Two electrons in an oblate quantum dot

Two electrons in a trap with frequencies 1, 1 and 2.5 have the relative Hamiltonian H = p² + ¼[x² + y² + 6.25z²] + λ/r on ℝ³, in oscillator units, with λ = 20. E₁ ≤ E₂ ≤ … are its triplet levels that are even in z, with angular momentum 1 about that axis.

Bounds, including ρ, are rounded outwards (lower ones down, upper ones up). Gaps come from the printed numbers.

At λ = 0, the levels 2.5(i + ½) + (j + 1), with i even and j = 1, 3, …, begin with 3.25 at (0, 1), 5.25 at (0, 3), 7.25 at (0, 5), 8.25 at (2, 1), 9.25 at (0, 7), 10.25 at (2, 3), 11.25 at (0, 9), 12.25 at (2, 5), 13.25 at (0, 11), 13.25 at (4, 1) and 14.25 at (2, 7). The tangent 20/r ≥ 30/3.55 − 10r²/3.55³ takes 0.89408 off each squared trap frequency, leaving modes 2.3143 and 0.3255. So E₁ ≥ 10.258 from 8.4507 + 0.5 × 2.3143 + 2 × 0.3255 and E₂ ≥ 10.909 from 8.4507 + 0.5 × 2.3143 + 4 × 0.3255.

Trial functions are rᵏ Y(l, m = 1) exp(−0.4r²), with θ the angle from the z axis and |l| ≤ k ≤ D. H sends rᵏ to [l(l + 1) − k(k + 1)]rᵏ⁻² + λrᵏ⁻¹ + (1.6k + 2.4)rᵏ + (−0.39 + 1.3125 cos²θ)rᵏ⁺², and between l = 1, 3 and 5, cos²θ has diagonal 1/5, 7/15, 19/39 and couplings √(8/175) and √(40/693).

Levels rise with λ, and if Eₙ₊₁ ≥ ρ, a state with mean η < ρ and variance σ² proves Eₙ ≥ η − σ²/(ρ − η). So start from E₁₁ ≥ 14.25, and raise λ while the Ritz value of E₁₀ (D = 28) stays under that.
λ | Ritz values just below η | η − σ²/(ρ − η) | from here on
2 | 11.03, 12.00, 12.96, 13.96 | 14.0655 − (1.1×10⁻⁶)/(14.25 − 14.0655) | E₁₀ ≥ 14.065
2 | 10.05, 11.03, 12.00, 12.96 | 13.9583 − (6.5×10⁻⁵)/(14.065 − 13.9583) | E₉ ≥ 13.957
4.5 | 10.20, 11.01, 11.98, 12.91 | 13.8187 − (6.5×10⁻⁶)/(13.957 − 13.8187) | E₈ ≥ 13.818
7 | 10.09, 11.18, 11.92, 12.88 | 13.7766 − (1.6×10⁻⁵)/(13.818 − 13.7766) | E₇ ≥ 13.776
9 | 9.05, 10.82, 11.91, 12.62 | 13.5778 − (1.4×10⁻⁶)/(13.776 − 13.5778) | E₆ ≥ 13.577
11.5 | 8.19, 9.93, 11.68, 12.78 | 13.4606 − (3.4×10⁻⁶)/(13.577 − 13.4606) | E₅ ≥ 13.46
13.5 | 8.86, 10.60, 12.34 | 13.4393 − (1.5×10⁻⁷)/(13.46 − 13.4393) | E₄ ≥ 13.439
16.5 | 9.81, 11.54 | 13.2858 − (7.2×10⁻⁷)/(13.439 − 13.2858) | E₃ ≥ 13.285

At λ = 20, take ρ = 13.285. On the lowest two Ritz vectors, each negative eigenvalue μ of H − ρ against (H − ρ)² gives one of Lehmann's lower bounds ρ + 1/μ, from E₂ down. E₁'s gap is relative to its Coulomb shift 7.61.
D | functions | E₂ | E₁ | σ² for E₁ | gap | time
4 | 6 | [10.15, 15.78] | ≤ 11.747 | 4.3 | – | 9 ms
6 | 12 | [10.87, 13.78] | ≤ 11.114 | 1.7 | – | 10 ms
8 | 20 | [10.93, 13.01] | [1.83, 10.92] | 0.57 | 119% | 20 ms
12 | 42 | [12.06, 12.62] | [10.844, 10.861] | 0.027 | 0.22% | 30 ms
16 | 72 | [12.566, 12.589] | [10.85829, 10.85854] | 0.00057 | 0.0033% | 40 ms
24 | 156 | [12.5877575, 12.5877647] | [10.858509449, 10.858509486] | 8.8×10⁻⁸ | 4.9×10⁻⁷% | 90 ms
For E₁ alone, ρ = 10.909 would have served too. E₁'s trial state has weights 0.6488, 0.2587, 0.0738, 0.0156, 0.0026, 0.0004 in l = 1, 3, 5, 7, 9, 11, and under 0.0001 in each other l.